# Squares that vanish on the high-spin state: the three half-filled orbitals of NiS⁺ at 1.97 Å, taken as a quartet

NiS⁺, with its nuclei 1.97 Å apart along z. We keep 3 electrons in 3 localized ROHF/def2-TZVP orbitals of the quartet, and freeze the other 40. Half filled in the mean field: 1 = px(S), 2 = py(S), 3 = dz²(Ni).

H = Σ h_pq E_pq + ½ Σ (pq|rs) (E_pq E_rs − δ_qr E_ps), where E_pq = a†_p↑ a_q↑ + a†_p↓ a_q↓. It is defined by these rounded integrals, in millihartree, with h_pq = h_qp and (pq|rs) = (qp|rs) = (rs|pq). Any others are zero.
h11 = −1381, h22 = −1381, h33 = −1374
(11|11) = 473, (11|22) = 422, (11|33) = 287, (22|22) = 473, (22|33) = 287, (33|33) = 933
(12|12) = 26, (13|13) = 3, (23|23) = 3

Proved bounds are rounded outwards. Means, estimates and other approximate numbers below are rounded one at a time, so a list of them can miss its exact total in the last digit, and one that shows as zero may just be small.

The determinant |↑↑↑⟩, with every spin up, is the only one with its spin, so it is an exact eigenstate. Its energy is E₀ = −1381 − 1381 − 1374 + 422 + 287 + 287 − 26 − 3 − 3 = −3172. Is it the lowest state of 3 electrons, and by how much? The aim is to decide that by writing H − E₀ as a sum of squares |A|² = A†A with nothing left over.

Diagonalizing in floating point finds no lower state, so try to prove that there is none.

## Which squares can appear

The squares must add up to zero in this state, so each A must annihilate it. Write E12 for E_pq with p = 1 and q = 2, n1 = E11 and T12 = E12 + E21. The state has no singlet pair to remove and no room to add one, so P_pp = a_p↓ a_p↑ and P_pq = a_q↓ a_p↑ + a_p↓ a_q↑ annihilate it, and so do their adjoints. No electron can move either, so E_pq − δ_pq annihilates it too. Operators that remove a triplet pair don't, so the repulsion of triplet pairs has to be disposed of in some other way. Between the pairs pq and rs it is (pr|qs) − (ps|qr), with the lower triangle
12: 396
13: 0, 284
23: 0, 0, 284

## Cancelling the triplet repulsion

Each electron has two partners, so for any symmetric matrix λ we may subtract λ(1) + λ(2) from the repulsion of every pair if we add 2 λ to h. With three orbitals, λ has just as many elements as the triplet matrix, and cancels it exactly. The diagonal needs λ_pp + λ_qq = (pp|qq) − (pq|pq), and the rest λ_pq = (pq|rr) − (pr|rq), where r is the third orbital:
λ11 = 198, λ22 = 198, λ33 = 86

What remains is H − E₀ = Σ M_xy P_x†P_y + f. Between the pairs pq and rs, M is half of (pr|qs) + (ps|qr) for the shifted repulsion:
P11: 77
P22: 26, 77
P33: 3, 3, 761
P12: 0, 0, 0, 26
P13: 0, 0, 0, 0, 3
P23: 0, 0, 0, 0, 0, 3
The one-electron part f vanishes in the high-spin state. With its highest level taken as zero, it is
f = 217 − 217 n3

## Paying for the one-electron part

Let N_s = Σ |P_pp|² + ½ Σ_{p<q} |P_pq|² count the singlet pairs. It equals (3.75 − S(S + 1))/2 for total spin S, and so does the same sum for the adjoints. Call the margin of a matrix the largest γ for which its quadratic form is still a sum of squares after subtracting γ N_s. It is the lowest eigenvalue between normalized pairs, which we round down and check exactly. M has the margin 6, but f favours pairing the electrons in its lowest eigenvectors, and has to be paid for first.

The squares of the adjoints supply one-electron terms. For different p, q and r,
P_pp P_pp† − P_pp† P_pp = 1 − n_p
P_pq P_pq† − P_pq† P_pq = 2 − n_p − n_q
P_pq P_pp† − P_pp† P_pq = −E_pq
P_rq P_rp† − P_rp† P_rq = −E_pq
So look for a symmetric Q with Σ Q_xy (P_y P_x† − P_x† P_y) = f, up to a multiple of the fixed number of electrons. Then what remains is Σ Q_xy P_y P_x† + Σ (M − Q)_xy P_x†P_y. The simplest solution pays for each level with its own P_pp, and for each hop with the P_pp of the lower of its two orbitals:
Q(P33, P33) = 217
Q has the margin 0 and M − Q has 6, so H − E₀ ≥ 6 N_s.

There are more unknowns than equations, so the other pairs can share the load. A numerical search for the largest total margin reaches about 6.0 (computed, not proved), and its rounded Q gains nothing over the simplest solution, so we keep the simplest one.

## Result

So it is proved that the multiplet with S = 3/2 is the only ground state of this Hamiltonian, as Hund's first rule would suggest, with the energy −3172 exactly, and that every other spin lies above it by at least the amount in the table. Only these orbitals take part, and they were optimized for one spin, so this doesn't settle the molecule's own spin.
The last column comes from diagonalizing in floating point, and isn't part of the proof.

| S | N_s | lower bound on its energy minus E₀ | computed |
| --- | --- | --- | --- |
| 1/2 | 1.5 | 9 | 9.0 |

# The same method for the three half-filled orbitals of ScC at 3.30 Å, taken as a quartet

ScC, with its nuclei 3.30 Å apart along z. We keep 3 electrons in 3 localized ROHF/def2-TZVP orbitals of the quartet, and freeze the other 24. Half filled in the mean field: 1 = dz²(Sc), 2 = px(C), 3 = py(C).

H = Σ h_pq E_pq + ½ Σ (pq|rs) (E_pq E_rs − δ_qr E_ps), where E_pq = a†_p↑ a_q↑ + a†_p↓ a_q↓. It is defined by these rounded integrals, in millihartree, with h_pq = h_qp and (pq|rs) = (qp|rs) = (rs|pq). Any others are zero.
h11 = −683, h22 = −1061, h33 = −1061
(11|11) = 579, (11|22) = 166, (11|33) = 166, (22|22) = 567, (22|33) = 510, (33|33) = 567
(12|12) = 1, (13|13) = 1, (23|23) = 29

The determinant |↑↑↑⟩, with every spin up, is the only one with its spin, so it is an exact eigenstate. Its energy is E₀ = −683 − 1061 − 1061 + 166 + 166 + 510 − 1 − 1 − 29 = −1994. Is it the lowest state of 3 electrons, and by how much? The aim is to decide that by writing H − E₀ as a sum of squares |A|² = A†A with nothing left over.

Diagonalizing in floating point finds no lower state, so try to prove that there is none.

## Which squares can appear

The state has no singlet pair to remove and no room to add one, so P_pp = a_p↓ a_p↑ and P_pq = a_q↓ a_p↑ + a_p↓ a_q↑ annihilate it, and so do their adjoints. Operators that remove a triplet pair don't, so the repulsion of triplet pairs has to be disposed of in some other way. Between the pairs pq and rs it is (pr|qs) − (ps|qr), with the lower triangle
12: 165
13: 0, 165
23: 0, 0, 481

## Cancelling the triplet repulsion

Each electron has two partners, so for any symmetric matrix λ we may subtract λ(1) + λ(2) from the repulsion of every pair if we add 2 λ to h. The diagonal needs λ_pp + λ_qq = (pp|qq) − (pq|pq), and the rest λ_pq = (pq|rr) − (pr|rq), where r is the third orbital:
λ11 = −75.5, λ22 = 240.5, λ33 = 240.5

What remains is H − E₀ = Σ M_xy P_x†P_y + f. Between the pairs pq and rs, M is half of (pr|qs) + (ps|qr) for the shifted repulsion:
P11: 730
P22: 1, 86
P33: 1, 29, 86
P12: 0, 0, 0, 1
P13: 0, 0, 0, 0, 1
P23: 0, 0, 0, 0, 0, 29
The one-electron part f vanishes in the high-spin state. With its highest level taken as zero, it is
f = 254 − 254 n1

## Paying for the one-electron part

Let N_s = Σ |P_pp|² + ½ Σ_{p<q} |P_pq|² count the singlet pairs. It equals (3.75 − S(S + 1))/2 for total spin S, and so does the same sum for the adjoints. M has the margin 2, but f favours pairing the electrons in its lowest eigenvectors, and has to be paid for first.

The simplest solution pays for each level with its own P_pp, and for each hop with the P_pp of the lower of its two orbitals:
Q(P11, P11) = 254
Q has the margin 0 and M − Q has 2, so H − E₀ ≥ 2 N_s.

A numerical search for the largest total margin reaches about 2.0 (computed, not proved), and its rounded Q gains nothing over the simplest solution, so we keep the simplest one.

## Result

So it is proved that the multiplet with S = 3/2 is the only ground state of this Hamiltonian, as Hund's first rule would suggest, with the energy −1994 exactly, and that every other spin lies above it by at least the amount in the table. Only these orbitals take part, and they were optimized for one spin, so this doesn't settle the molecule's own spin.
The last column comes from diagonalizing in floating point, and isn't part of the proof.

| S | N_s | lower bound on its energy minus E₀ | computed |
| --- | --- | --- | --- |
| 1/2 | 1.5 | 3 | 3.0 |

# The same method for the three half-filled orbitals of Ti(CO)H with its Ti–C bond stretched to 3.05 Å, taken as a quartet

Ti(CO)H, bent to 120°, with its Ti–C bond stretched from 1.97 to 3.05 Å. It lies in the xy plane. Bond lengths in Å: C–O 1.15; Ti–H 1.73. We keep 3 electrons in 3 localized ROHF/def2-SVP orbitals of the quartet, and freeze the other 34. Half filled in the mean field: 1 = s(Ti), 2 = dyz(Ti), 3 = d(Ti).

H = Σ h_pq E_pq + ½ Σ (pq|rs) (E_pq E_rs − δ_qr E_ps), where E_pq = a†_p↑ a_q↑ + a†_p↓ a_q↓. It is defined by these rounded integrals, in millihartree, with h_pq = h_qp and (pq|rs) = (qp|rs) = (rs|pq). Any others are zero.
h11 = −834, h22 = −1268, h33 = −1269, h13 = 31
(11|11) = 280, (11|22) = 321, (11|33) = 325, (22|22) = 651, (22|33) = 595, (33|33) = 650
(12|12) = 8, (13|13) = 12, (23|23) = 29
(11|13) = −9, (22|13) = −14, (33|13) = −24
(12|23) = 2

The determinant |↑↑↑⟩, with every spin up, is the only one with its spin, so it is an exact eigenstate. Its energy is E₀ = −834 − 1268 − 1269 + 321 + 325 + 595 − 8 − 12 − 29 = −2179. Is it the lowest state of 3 electrons, and by how much? The aim is to decide that by writing H − E₀ as a sum of squares |A|² = A†A with nothing left over.

Diagonalizing in floating point finds no lower state, so try to prove that there is none.

## Which squares can appear

The state has no singlet pair to remove and no room to add one, so P_pp = a_p↓ a_p↑ and P_pq = a_q↓ a_p↑ + a_p↓ a_q↑ annihilate it, and so do their adjoints. Operators that remove a triplet pair don't, so the repulsion of triplet pairs has to be disposed of in some other way. Between the pairs pq and rs it is (pr|qs) − (ps|qr), with the lower triangle
12: 313
13: 0, 313
23: 16, 0, 566

## Cancelling the triplet repulsion

Each electron has two partners, so for any symmetric matrix λ we may subtract λ(1) + λ(2) from the repulsion of every pair if we add 2 λ to h. The diagonal needs λ_pp + λ_qq = (pp|qq) − (pq|pq), and the rest λ_pq = (pq|rr) − (pr|rq), where r is the third orbital:
λ11 = 30, λ22 = 283, λ33 = 283, λ13 = −16

What remains is H − E₀ = Σ M_xy P_x†P_y + f. Between the pairs pq and rs, M is half of (pr|qs) + (ps|qr) for the shifted repulsion:
P11: 220
P22: 8, 85
P33: 12, 29, 84
P12: 0, 0, 0, 8
P13: 7, 2, −8, 0, 12
P23: 0, 0, 0, 2, 0, 29
The one-electron part f vanishes in the high-spin state. With its highest level taken as zero, it is
f = 73 − 72 n1 − n3 − T13

## Paying for the one-electron part

Let N_s = Σ |P_pp|² + ½ Σ_{p<q} |P_pq|² count the singlet pairs. It equals (3.75 − S(S + 1))/2 for total spin S, and so does the same sum for the adjoints. M has the margin 15.6, but f favours pairing the electrons in its lowest eigenvectors, and has to be paid for first.

The simplest solution pays for each level with its own P_pp, and for each hop with the P_pp of the lower of its two orbitals:
Q(P11, P11) = 72, Q(P33, P33) = 1, Q(P11, P13) = 1
Q has the margin −0.1 and M − Q has 15.6, so H − E₀ ≥ 15.5 N_s.

A numerical search for the largest total margin reaches about 15.6 (computed, not proved), and its rounded Q gains only 0.1 over the simplest solution, so we keep the simplest one.

## Result

So it is proved that the multiplet with S = 3/2 is the only ground state of this Hamiltonian, as Hund's first rule would suggest, with the energy −2179 exactly, and that every other spin lies above it by at least the amount in the table. Only these orbitals take part, and they were optimized for one spin, so this doesn't settle the molecule's own spin.
The last column comes from diagonalizing in floating point, and isn't part of the proof.

| S | N_s | lower bound on its energy minus E₀ | computed |
| --- | --- | --- | --- |
| 1/2 | 1.5 | 23.25 | 28.9 |

# The same method for the four half-filled orbitals of CrC at 2.90 Å, taken as a quintet

CrC, with its nuclei 2.90 Å apart along z. We keep 4 electrons in 4 localized ROHF/def2-TZVP orbitals of the quintet, and freeze the other 26. Half filled in the mean field: 1 = pz(C), 2 = px(C), 3 = py(C), 4 = s(Cr). Only the repulsion integrals that round to at least 3 millihartree in size are kept, and the mean field of the others is included in h.

H = Σ h_pq E_pq + ½ Σ (pq|rs) (E_pq E_rs − δ_qr E_ps), where E_pq = a†_p↑ a_q↑ + a†_p↓ a_q↓. It is defined by these rounded integrals, in millihartree, with h_pq = h_qp and (pq|rs) = (qp|rs) = (rs|pq). Any others are zero.
h11 = −1280, h22 = −1285, h33 = −1285, h44 = −776, h14 = 92
(11|11) = 457, (11|22) = 429, (11|33) = 429, (11|44) = 166, (22|22) = 505, (22|33) = 456, (22|44) = 150, (33|33) = 505, (33|44) = 150, (44|44) = 292
(12|12) = 26, (13|13) = 26, (14|14) = 8, (23|23) = 25
(11|14) = −33, (22|14) = −30, (33|14) = −30, (44|14) = 15
(12|24) = −4, (13|34) = −4

The determinant |↑↑↑↑⟩, with every spin up, is the only one with its spin, so it is an exact eigenstate. Its energy is E₀ = −1280 − 1285 − 1285 − 776 + 429 + 429 + 166 + 456 + 150 + 150 − 26 − 26 − 8 − 25 = −2931. Is it the lowest state of 4 electrons, and by how much? The aim is to decide that by writing H − E₀ as a sum of squares |A|² = A†A with nothing left over.

Let E be the lowest energy. Diagonalizing in floating point puts it below E₀, so first prove that.

## A trial state

H is small enough to diagonalize numerically, so we use the ground state and its energy to choose a short trial state, allowing up to seven configurations and 26 determinants in all. For an upper bound, mix these configurations, where |0↑↑2⟩ means a†_2↑ a†_3↑ a†_4↑ a†_4↓ acting on the vacuum, and so on:
φ1 = 2|↑↑↑↓⟩ − |↑↑↓↑⟩ − |↓↑↑↑⟩
φ2 = |0↑↑2⟩
The determinant |↑↑↑↓⟩ has the energy −1280 − 1285 − 1285 − 776 + 429 + 429 + 166 + 456 + 150 + 150 − 26 − 26 − 25 = −2923. By the Slater–Condon rules, the lower triangle of ⟨φi|H + 2923|φj⟩ is
φ1: 75
φ2: 161, 124
Take ψ = 9 φ1 − 10 φ2. Then ⟨ψ|H + 2923|ψ⟩ = −10505 and ⟨ψ|ψ⟩ = 586, so E ≤ −2923 − 10505/586 ≤ −2940.9.

That is at least 9.9 below E₀, so the high-spin state isn't the ground state, and something must be left over. The same squares will then bound how much lower the other spins can be.

## Which squares can appear

The state has no singlet pair to remove and no room to add one, so P_pp = a_p↓ a_p↑ and P_pq = a_q↓ a_p↑ + a_p↓ a_q↑ annihilate it, and so do their adjoints. Operators that remove a triplet pair don't, so the repulsion of triplet pairs has to be disposed of in some other way. Between the pairs pq and rs it is (pr|qs) − (ps|qr), with the lower triangle
12: 403
13: 0, 403
14: 0, 0, 158
23: 0, 0, 0, 431
24: 26, 0, 0, 0, 150
34: 0, 26, 0, 0, 0, 150

## Cancelling the triplet repulsion

Each electron has three partners, so for any symmetric matrix λ we may subtract λ(1) + λ(2) from the repulsion of every pair if we add 3 λ to h. The least-squares choice is λ = (v − tr v/6)/2, where v_pq = Σ_r ((pq|rr) − (pr|rq)) is the mean field. Rounded, it is
λ11 = 200, λ22 = 210, λ33 = 210, λ44 = −54, λ14 = −26

That leaves a much smaller triplet repulsion w,
12: −7
13: 0, −7
14: 0, 0, 12
23: 0, 0, 0, 11
24: 0, 0, 0, 0, −6
34: 0, 0, 0, 0, 0, −6
Take w_pq,rs to be antisymmetric in p, q and in r, s. Up to one-electron terms, this repulsion is ¼ Σ w_pq,rs (E_rp − δ_rp)†(E_qs − δ_qs), summed over all four indices, which is a quadratic form in operators that annihilate the state. Its lowest eigenvalue is at least −3.1, so it becomes a sum of squares when 3.1 Σ |E_pq − δ_pq|² is added. That sum is four times the number of singlet pairs, so 12.4 comes off the energy of every singlet pair. The one-electron terms, ¾ Σ w_pr,qr E_pq, are −1.5 n1 − 1.5 n2 − 1.5 n3, and they join h.

What remains is H − E₀ ≥ Σ M_xy P_x†P_y + f. Between the pairs pq and rs, M is half of (pr|qs) + (ps|qr) for the shifted repulsion, less 12.4 on the diagonal for each P_pp and 6.2 for each P_pq, as those have the squared norm 2:
P11: 44.6
P22: 26, 72.6
P33: 26, 25, 72.6
P44: 8, 0, 0, 387.6
P12: 0, 0, 0, 0, 16.3
P13: 0, 0, 0, 0, 0, 16.3
P14: −7, −4, −4, 41, 0, 0, 7.8
P23: 0, 0, 0, 0, 0, 0, 0, 24.3
P24: 0, 0, 0, 0, −4, 0, 0, 0, −9.2
P34: 0, 0, 0, 0, 0, −4, 0, 0, 0, −9.2
The one-electron part f vanishes in the high-spin state. With its highest level taken as zero, it is
f = 306.5 − 25 n1 − 281.5 n4 + 14 T14

## Paying for the one-electron part

Let N_s = Σ |P_pp|² + ½ Σ_{p<q} |P_pq|² count the singlet pairs. It equals (6 − S(S + 1))/2 for total spin S, and so does the same sum for the adjoints. M has the margin −19.7, but f favours pairing the electrons in its lowest eigenvectors, and has to be paid for first.

The simplest solution pays for each level with its own P_pp, and for each hop with the P_pp of the lower of its two orbitals:
Q(P11, P11) = 25, Q(P44, P44) = 281.5, Q(P44, P14) = −14
Q has the margin −1.4 and M − Q has −32.3, so H − E₀ ≥ −33.7 N_s.

A numerical search for the largest total margin reaches about −20.4 (computed, not proved), and its rounded Q is
Q(P11, P11) = 15.5, Q(P22, P22) = 0.5, Q(P33, P33) = 0.5, Q(P44, P44) = 288, Q(P12, P12) = 9, Q(P13, P13) = 9, Q(P14, P14) = 2, Q(P24, P24) = 1, Q(P34, P34) = 1, Q(P11, P44) = 10, Q(P11, P14) = −5, Q(P22, P44) = 8, Q(P33, P44) = 8, Q(P44, P14) = −3, Q(P12, P24) = −3, Q(P13, P34) = −3
Q has the margin 0 and M − Q has −20.7, so H − E₀ ≥ −20.7 N_s.

## Result

So it is proved that the ground state of this Hamiltonian lies between 9.9 and 62.1 below the high-spin state, and that each spin obeys the bound in the table.
The last column comes from diagonalizing in floating point, and isn't part of the proof.

| S | N_s | lower bound on its energy minus E₀ | computed |
| --- | --- | --- | --- |
| 1 | 2 | −41.4 | −17.0 |
| 0 | 3 | −62.1 | 45.7 |

# The same method for one B–H σ bond and one B–N π bond of iminoborane with its B–H3 bond stretched to 2.90 Å

Iminoborane (BH₂N, SMILES B=N), with its B–H3 bond stretched from 1.14 to 2.90 Å. Bond lengths in Å: B–N 1.24. We keep 4 electrons in 4 atom-centred combinations of RHF/6-31G orbitals, and freeze the other 10. They are 1 = sp(B→H3), 2 = s(H3), 3 = p(B), 4 = p(N).

H = Σ h_pq E_pq + ½ Σ (pq|rs) (E_pq E_rs − δ_qr E_ps), where E_pq = a†_p↑ a_q↑ + a†_p↓ a_q↓. It is defined by these rounded integrals, in units of 5 millihartree, with h_pq = h_qp and (pq|rs) = (qp|rs) = (rs|pq). Any others are zero.
h11 = −257, h22 = −199, h33 = −228, h44 = −266, h12 = −4, h34 = −30
(11|11) = 107, (11|22) = 47, (11|33) = 90, (11|44) = 53, (22|22) = 126, (22|33) = 36, (22|44) = 26, (33|33) = 100, (33|44) = 67, (44|44) = 145
(12|12) = 1, (13|13) = 13, (14|14) = 1, (34|34) = 1
(11|12) = −2, (11|34) = −2, (22|12) = −3, (22|34) = −1, (33|12) = −2, (44|12) = −2, (44|34) = −3
(13|14) = −2

The determinant |↑↑↑↑⟩, with every spin up, is the only one with its spin, so it is an exact eigenstate. Its energy is E₀ = −257 − 199 − 228 − 266 + 47 + 90 + 53 + 36 + 26 + 67 − 1 − 13 − 1 − 1 = −647. Is it the lowest state of 4 electrons, and by how much? The aim is to decide that by writing H − E₀ as a sum of squares |A|² = A†A with nothing left over.

Let E be the lowest energy. Diagonalizing in floating point puts it below E₀, so first prove that.

## A trial state

H is small enough to diagonalize numerically, so we use the ground state and its energy to choose a short trial state, allowing up to seven configurations and 26 determinants in all. For an upper bound, mix these configurations, where |↑↓02⟩ means a†_1↑ a†_2↓ a†_4↑ a†_4↓ acting on the vacuum, and so on:
φ1 = |↑↓↑↓⟩ − |↑↓↓↑⟩ − |↓↑↑↓⟩ + |↓↑↓↑⟩
φ2 = |↑↓02⟩ − |↓↑02⟩
φ3 = |↑↓20⟩ − |↓↑20⟩
φ4 = |02↑↓⟩ − |02↓↑⟩
φ5 = |0202⟩
φ6 = |20↑↓⟩ − |20↓↑⟩
φ7 = |2002⟩
The determinant |↑↓↑↓⟩ has the energy −257 − 199 − 228 − 266 + 47 + 90 + 53 + 36 + 26 + 67 − 13 = −644. By the Slater–Condon rules, the lower triangle of ⟨φi|H + 644|φj⟩ is
φ1: 32
φ2: −140, 12
φ3: −128, 2, 238
φ4: −44, 0, 0, 140
φ5: 0, −22, 0, −70, 89
φ6: −40, 0, 0, 2, 0, 166
φ7: 0, −20, 0, 0, 1, −70, 60
Take ψ = 8 φ1 + 10 φ2 + 3 φ3 + 2 φ4 + 3 φ5 + 2 φ6 + 3 φ7. Then ⟨ψ|H + 644|ψ⟩ = −27323 and ⟨ψ|ψ⟩ = 508, so E ≤ −644 − 27323/508 ≤ −697.78.

That is at least 50.78 below E₀, so the high-spin state isn't the ground state, and something must be left over.

## Which squares can appear

The state has no singlet pair to remove and no room to add one, so P_pp = a_p↓ a_p↑ and P_pq = a_q↓ a_p↑ + a_p↓ a_q↑ annihilate it, and so do their adjoints. Operators that remove a triplet pair don't, so the repulsion of triplet pairs has to be disposed of in some other way. Between the pairs pq and rs it is (pr|qs) − (ps|qr), with the lower triangle
12: 46
13: 0, 77
14: 0, 0, 52
23: 0, −2, 0, 36
24: 0, 0, −2, −1, 26
34: 0, 0, 0, 0, 0, 66

## Cancelling the triplet repulsion

Each electron has three partners, so for any symmetric matrix λ we may subtract λ(1) + λ(2) from the repulsion of every pair if we add 3 λ to h. The least-squares choice is λ = (v − tr v/6)/2, where v_pq = Σ_r ((pq|rr) − (pr|rq)) is the mean field. Rounded, it is
λ11 = 37, λ22 = 4, λ33 = 39, λ44 = 22, λ12 = −2, λ34 = −1

That leaves a much smaller triplet repulsion w,
12: 5
13: 0, 1
14: 0, 1, −7
23: 0, 0, 0, −7
24: 0, 0, 0, 0, 0
34: 0, 0, 0, 0, 0, 5
Up to one-electron terms, this repulsion is ¼ Σ w_pq,rs (E_rp − δ_rp)†(E_qs − δ_qs), summed over all four indices, which is a quadratic form in operators that annihilate the state. Its lowest eigenvalue is at least −3.15, so it becomes a sum of squares when 3.15 Σ |E_pq − δ_pq|² is added. That sum is four times the number of singlet pairs, so 12.6 comes off the energy of every singlet pair. The one-electron terms, ¾ Σ w_pr,qr E_pq, are −0.75 n1 − 1.5 n2 − 0.75 n3 − 1.5 n4 + 0.75 T34, and they join h.

What remains is H − E₀ ≥ Σ M_xy P_x†P_y + f. Between the pairs pq and rs, M is half of (pr|qs) + (ps|qr) for the shifted repulsion, less 12.6 on the diagonal for each P_pp and 6.3 for each P_pq, as those have the squared norm 2:
P11: 20.4
P22: 1, 105.4
P33: 13, 0, 9.4
P44: 1, 0, 1, 88.4
P12: 0, −1, 0, 0, −2.8
P13: 0, 0, 0, 0, 0, 7.2
P14: 0, 0, 0, 0, 0, −1.5, −8.8
P23: 0, 0, 0, 0, 0, 0, 0, −9.8
P24: 0, 0, 0, 0, 0, 0, 0, 0, −6.3
P34: −2, 0, 1, −2, 0, 0, 0, 0, 0, −2.8
The one-electron part f vanishes in the high-spin state. With its highest level taken as zero, it is
f = 201.5 − 35 n1 − 76.75 n2 − 89.75 n4 − 10 T12 − 32.25 T34

## Paying for the one-electron part

Let N_s = Σ |P_pp|² + ½ Σ_{p<q} |P_pq|² count the singlet pairs. It equals (6 − S(S + 1))/2 for total spin S, and so does the same sum for the adjoints. M has the margin −19.6, but f favours pairing the electrons in its lowest eigenvectors, and has to be paid for first.

The simplest solution pays for each level with its own P_pp, and for each hop with the P_pp of the lower of its two orbitals:
Q(P11, P11) = 35, Q(P22, P22) = 76.75, Q(P44, P44) = 89.75, Q(P22, P12) = 10, Q(P44, P34) = 32.25
Q has the margin −19.11 and M − Q has −52.1, so H − E₀ ≥ −71.21 N_s.

A numerical search for the largest total margin reaches about −37.04 (computed, not proved), and its rounded Q is
Q(P11, P11) = 22.1, Q(P22, P22) = 65.65, Q(P33, P33) = 1.3, Q(P44, P44) = 85.45, Q(P12, P12) = 14.6, Q(P13, P13) = 6.5, Q(P14, P14) = 6.4, Q(P23, P23) = 2.7, Q(P24, P24) = 8.4, Q(P34, P34) = 4.1, Q(P11, P44) = 0.5, Q(P11, P12) = 3.2, Q(P11, P34) = 0.1, Q(P22, P12) = 6.8, Q(P33, P44) = 10.6, Q(P33, P34) = 2.3, Q(P44, P34) = 18.65, Q(P13, P14) = 6.5, Q(P23, P24) = 4.8
Q has the margin −0.11 and M − Q has −37.06, so H − E₀ ≥ −37.17 N_s.

## Result

So it is proved that the ground state of this Hamiltonian lies between 50.78 and 111.51 below the high-spin state, and that each spin obeys the bound in the table.
The last column comes from diagonalizing in floating point, and isn't part of the proof.

| S | N_s | lower bound on its energy minus E₀ | computed |
| --- | --- | --- | --- |
| 1 | 2 | −74.34 | −48.21 |
| 0 | 3 | −111.51 | −52.07 |